Where the heavier nuclei go in HeH₅⁶⁺ as a piece of the triangular lattice

Sites 1–6 are fixed in the xy plane at (0,1), (1,0), (1,2), (3,2), (5,2) and (6,1), with x in units of 0.55 and y in units of 0.55√3. Arrangement I has He on 1; II has He on 2; III has He on 3; IV has He on 4; V has He on 5; VI has He on 6. The other sites hold protons. An electron in ℝ³ has H = −½Δ − Σ Zᵢ/rᵢ in atomic units, Zᵢ being the 6 charges and rᵢ its distances to them. How do I, II, III, IV, V and VI rank by the ground energy E, and by E + U with the nuclear repulsion U?

Bounds are rounded outwards (lower ones down, upper ones up). Differences and the percentage come from the printed bounds.

First, each one's point group, its repulsion, and the upper bound from an atomic orbital exp(−Zᵢrᵢ) on the best site:
I (Cs): U = 7/1.1 + 4/√3.63 + 2/2.2 + 5/√8.47 + 2/3.3 is in [11.69626, 11.69627]. Site 1 feels the potential 2/1.1 + 1/1.91 + 1/2.91 + 1/3.3 ≈ 2.99, and gives E ≤ −4.91.
II (Cs): U = 6/1.1 + 4/√3.63 + 3/2.2 + 6/√8.47 + 1/3.3 is in [11.28229, 11.28230]. Site 2 feels the potential 1/1.1 + 1/1.91 + 1/2.2 + 2/2.91 ≈ 2.57, and gives E ≤ −4.53.
III (Cs): U = 7/1.1 + 4/√3.63 + 3/2.2 + 5/√8.47 + 1/3.3 is in [11.84777, 11.84778]. Site 3 feels the potential 2/1.1 + 1/1.91 + 1/2.2 + 1/2.91 ≈ 3.14, and gives E ≤ −5.06.
IV (Cs): U = 7/1.1 + 5/√3.63 + 3/2.2 + 4/√8.47 + 1/3.3 is in [12.02903, 12.02904]. Site 4 feels the potential 2/1.1 + 2/1.91 + 1/2.2 ≈ 3.32, and gives E ≤ −5.24.
V (Cs): U = 7/1.1 + 3/√3.63 + 3/2.2 + 6/√8.47 + 1/3.3 is in [11.66651, 11.66652]. Site 5 feels the potential 2/1.1 + 1/2.2 + 2/2.91 ≈ 2.96, and gives E ≤ −4.88.
VI (Cs): U = 6/1.1 + 4/√3.63 + 2/2.2 + 6/√8.47 + 2/3.3 is in [11.13077, 11.13078]. Site 6 feels the potential 1/1.1 + 1/1.91 + 2/2.91 + 1/3.3 ≈ 2.42, and gives E ≤ −4.38.

By Lieb's monotonicity theorem, E can't fall if none of the 15 distances shrinks. No matching of equal nuclei does that for any two of I, II, III, IV, V and VI.

Write E = −k²/2. Relative to −½Δ + k²/2, each k/rᵢ has the eigenvalue 1/n on the nth shell of Sturmians (hydrogen orbitals with exponent k) about its site. Raising these to 1/(N+1) past shell N can only strengthen the attraction, and dropping them only weaken it, so finite matrices enclose E (Birman–Schwinger). The table has these enclosures, and how many of the 15 pairs they order.
N | I | II | III | IV | V | VI | by E | by E+U | time
2 | [−6.93, −3.50] | [−6.84, −3.21] | [−6.93, −3.54] | [−6.93, −3.54] | [−6.93, −3.41] | [−6.83, −3.11] | 0 | 0 | 0.1 s
4 | [−5.49, −4.50] | [−5.16, −4.26] | [−5.54, −4.69] | [−5.58, −4.83] | [−5.43, −4.46] | [−5.10, −4.12] | 0 | 0 | 0.2 s
6 | [−5.22, −4.89] | [−4.89, −4.63] | [−5.33, −5.08] | [−5.42, −5.23] | [−5.17, −4.87] | [−4.78, −4.48] | 8 | 0 | 0.5 s
8 | [−5.16, −5.02] | [−4.84, −4.72] | [−5.283, −5.184] | [−5.377, −5.298] | [−5.11, −4.98] | [−4.71, −4.58] | 14 | 5 | 2.2 s
10 | [−5.131, −5.065] | [−4.815, −4.758] | [−5.267, −5.214] | [−5.364, −5.321] | [−5.087, −5.023] | [−4.683, −4.619] | 14 | 11 | 8.3 s

N = 10 leaves open I/V in E, and I/III, I/V, II/VI, III/V in E + U. The ground state is invariant under its point group, and the same shells give a floor ρ under the second invariant level. So an invariant Gaussian trial function with variance σ² has Temple's E ≥ ⟨H⟩ − σ²/(ρ − ⟨H⟩).
I: 492 functions (42 s) give E ≤ ⟨H⟩ ≤ −5.106866 and σ² ≤ 0.000127; with ρ = −4.04, E(I) ≥ −5.106866 − 0.000127/1.066866 ≥ −5.10699.
II: 492 functions (36 s) give E ≤ ⟨H⟩ ≤ −4.792782 and σ² ≤ 0.000148; with ρ = −4.06, E(II) ≥ −4.792782 − 0.000148/0.732782 ≥ −4.79299.
III: 492 functions (45 s) give E ≤ ⟨H⟩ ≤ −5.246942 and σ² ≤ 0.000135; with ρ = −3.94, E(III) ≥ −5.246942 − 0.000135/1.306942 ≥ −5.24705.
V: 492 functions (45 s) give E ≤ ⟨H⟩ ≤ −5.062843 and σ² ≤ 0.000139; with ρ = −4.09, E(V) ≥ −5.062843 − 0.000139/0.972843 ≥ −5.06299.
VI: 492 functions (45 s) give E ≤ ⟨H⟩ ≤ −4.657659 and σ² ≤ 0.000133; with ρ = −4.08, E(VI) ≥ −4.657659 − 0.000133/0.577659 ≥ −4.65789.

With the best bounds above, the differences in E are III − IV in [0.073, 0.118], I − III in [0.13995, 0.14019], V − I in [0.04387, 0.04415], II − V in [0.26985, 0.27021] and VI − II in [0.13489, 0.13534]. So IV < III < I < V < II < VI. The widest enclosure is 6.5% of the least difference between IV and VI, 0.66311. The differences in E + U are II − VI in [0.01617, 0.01664], I − II in [0.09975, 0.10011], III − I in [0.01131, 0.01157], V − III in [0.00268, 0.00296] and IV − V in [0.061, 0.105]. So VI < II < I < III < V < IV. I beats V and III beats V in spite of more repulsion.